Order of two Bloch levels at k = (1/2, 1/2) in a centred rectangular lattice with plane group c2mm

A particle in the infinite continuum has H = −∇² + V, with

V = −0.6 C₁ + 0.3 C₂
C₁ = cos x cos y
C₂ = cos 2x

The coordinates are the phases bᵢ·r of the conventional cell's reciprocal basis, so ∇² = ∂x² + 0.5∂y², with energies in units of ħ²b₁²/2m. Reciprocal vectors G = (h, j) have integer entries with h + j even, and |G|² = h² + 0.5j².

At Bloch vector k = (1/2, 1/2), sector A is odd under (x, y) → (−x, −y). Sector B is even under (−x, −y). Bound their lowest levels, E_A and E_B, and Δ = E_B − E_A.

Bounds are rounded outwards (lower ones down, upper ones up). Percentages and bounds on Δ come from the printed numbers.

Term by term V ≥ −(0.6×1 + 0.3×1) = −0.9, and subdividing the cell proves V ≥ v = −0.451.

Sector A has symmetrized waves of kinetic energy 0.375, 1.375, 2.375, …, of which seven are needed.

function | kinetic energy t | mean square
f₁ = sin(x/2 + y/2) | 0.375 | 1/2
f₂ = sin(x/2 − 3y/2) | 1.375 | 1/2
f₃ = sin(3x/2 − y/2) | 2.375 | 1/2
f₄ = sin(3x/2 + 3y/2) | 3.375 | 1/2
f₅ = sin(5x/2 + y/2) | 6.375 | 1/2
f₆ = sin(5x/2 − 3y/2) | 7.375 | 1/2
f₇ = sin(7x/2 − y/2) | 12.375 | 1/2

C₁f₁ = −(1/4) f₁ − (1/4) f₂ + (1/4) f₃ + (1/4) f₄
C₂f₁ = −(1/2) f₃ + (1/2) f₅
Vf₁ = 0.15 f₁ + 0.15 f₂ − 0.3 f₃ − 0.15 f₄ + 0.15 f₅
C₁f₃ = (1/4) f₁ + (1/4) f₂ + (1/4) f₅ + (1/4) f₆
C₂f₃ = −(1/2) f₁ + (1/2) f₇
Vf₃ = −0.3 f₁ − 0.15 f₂ − 0.15 f₅ − 0.15 f₆ + 0.15 f₇

So f₁ has energy θ = 0.375 + 0.15 = 0.525, and squared couplings (after normalization) w₂ = 0.15² = 0.0225, w₃ = 0.3² = 0.09, w₄ = 0.15² = 0.0225 and w₅ = 0.15² = 0.0225. Orthogonal to f₁ and f₃, H ≥ t + v ≥ 1.375 − 0.451 = 0.924. So E = 0.432 is a lower bound if the Schur complement of H − E on f₁ and f₃ is nonnegative. Each other function lowers that by at most the product of its couplings over t + v − E, which leaves 1/2 × [[a, b], [b, c]], with
a = 0.093 − 0.0225/0.492 − 0.0225/2.492 − 0.0225/5.492 ≥ 0.0341
c = 1.943 − 0.0225/0.492 − 0.0225/5.492 − 0.0225/6.492 − 0.0225/11.492 ≥ 1.8877
|b| = |−0.3 + 0.0225/0.492 + 0.0225/5.492| ≤ 0.2502
As a > 0 and ac ≥ b², E_A ≥ 0.432. From above, f₁ + u f₃ has energy (0.525 − 0.6 u + 2.375 u²)/(1 + u²), and u = 0.16 gives E_A ≤ 0.478.

Sector B starts at t = 0.375, 1.375, 2.375, …, of which eight are needed.

function | t | mean square
g₁ = cos(x/2 + y/2) | 0.375 | 1/2
g₂ = cos(x/2 − 3y/2) | 1.375 | 1/2
g₃ = cos(3x/2 − y/2) | 2.375 | 1/2
g₄ = cos(3x/2 + 3y/2) | 3.375 | 1/2
g₅ = cos(x/2 + 5y/2) | 3.375 | 1/2
g₆ = cos(3x/2 − 5y/2) | 5.375 | 1/2
g₇ = cos(5x/2 + y/2) | 6.375 | 1/2
g₈ = cos(5x/2 − 3y/2) | 7.375 | 1/2

C₁g₁ = (1/4) g₁ + (1/4) g₂ + (1/4) g₃ + (1/4) g₄
C₂g₁ = (1/2) g₃ + (1/2) g₇
Vg₁ = −0.15 g₁ − 0.15 g₂ − 0.15 g₄ + 0.15 g₇
C₁g₂ = (1/4) g₁ + (1/4) g₃ + (1/4) g₅ + (1/4) g₆
C₂g₂ = (1/2) g₄ + (1/2) g₈
Vg₂ = −0.15 g₁ − 0.15 g₃ + 0.15 g₄ − 0.15 g₅ − 0.15 g₆ + 0.15 g₈

Here θ = 0.375 − 0.15 = 0.225, and w₂ = 0.15² = 0.0225, w₄ = 0.15² = 0.0225 and w₇ = 0.15² = 0.0225. Keeping g₁ and g₂, with E = 0.1952 below 2.375 − 0.451:
a = 0.0298 − 0.0225/2.7288 − 0.0225/5.7288 ≥ 0.01762
c = 1.1798 − 0.0225/1.7288 − 0.045/2.7288 − 0.0225/4.7288 − 0.0225/6.7288 ≥ 1.14219
|b| = |−0.15 + 0.0225/2.7288| ≤ 0.14176
As a > 0 and ac ≥ b², E_B ≥ 0.1952. From above, g₁ + u g₂ has energy (0.225 − 0.3 u + 1.375 u²)/(1 + u²), and u = 0.13 gives E_B ≤ 0.2058.

So far −0.2828 ≤ Δ ≤ −0.2262, which already puts B lower. Now let P project on a sector's n functions of least kinetic energy, listed above or not. Ritz's upper bound ignores the rest. Schur's lower bound keeps the couplings to them, but lowers V to −0.451 among them. Aronszajn's lowers W = V + 0.451 ≥ 0 to WP(PWP)⁻¹PW, and also bounds the second level, which Temple's inequality needs.

sector | n | Ritz (upper) | Schur | Aronszajn | Temple | (upper − best lower)/splitting | time
A | 1 | 0.525 | 0.408 | 0.426 | 0.182 | 39% | 2 ms
A | 3 | 0.4603 | 0.4503 | 0.4505 | 0.4201 | 3.8% | 2 ms
A | 8 | 0.45205 | 0.45172 | 0.45173 | 0.44939 | 0.13% | 2 ms
A | 18 | 0.45175102 | 0.45175058 | 0.45175058 | 0.45174153 | 0.00017% | 3 ms
B | 1 | 0.225 | 0.182 | 0.187 | 0.140 | 15% | 4 ms
B | 3 | 0.2056 | 0.1953 | 0.1957 | 0.1705 | 3.9% | 3 ms
B | 8 | 0.196778 | 0.196721 | 0.196722 | 0.196397 | 0.022% | 4 ms
B | 18 | 0.19672554 | 0.19672498 | 0.19672499 | 0.19671605 | 0.00022% | 4 ms

Hence −0.25502603 ≤ Δ ≤ −0.25502504, and B is lower. Among all the levels at this k (uncertified), E_A is band 2 and E_B is band 1.

First-order perturbation theory gives Δ = −0.3. Second order gives 0.525 − 0.0225/1 − 0.09/2 − 0.0225/3 − 0.0225/6 ≈ 0.44625 for A, which is provably too low, by about 2.2% of |Δ|. For B it gives 0.225 − 0.0225/1 − 0.0225/3 − 0.0225/6 ≈ 0.19125, which is provably too low, by about 2.1% of |Δ|.

Against E_A ≈ 0.4517506 (from a more precise calculation), at n = 8 the Ritz value, 0.4520429, is 0.0002923 too high and the Schur bound, 0.4517281, is 0.0000225 too low. The omitted part of the state has mean kinetic energy 8.0 and mean potential 0.09 (uncertified), where the bound assumes −0.451. Giving every omitted function the least of their kinetic energies, 7.375, makes the Schur bound 0.4516797, which multiplies its error by 3.2. Using the floor −0.9 instead makes the Schur bound 0.4517066, which multiplies its error by 2.0.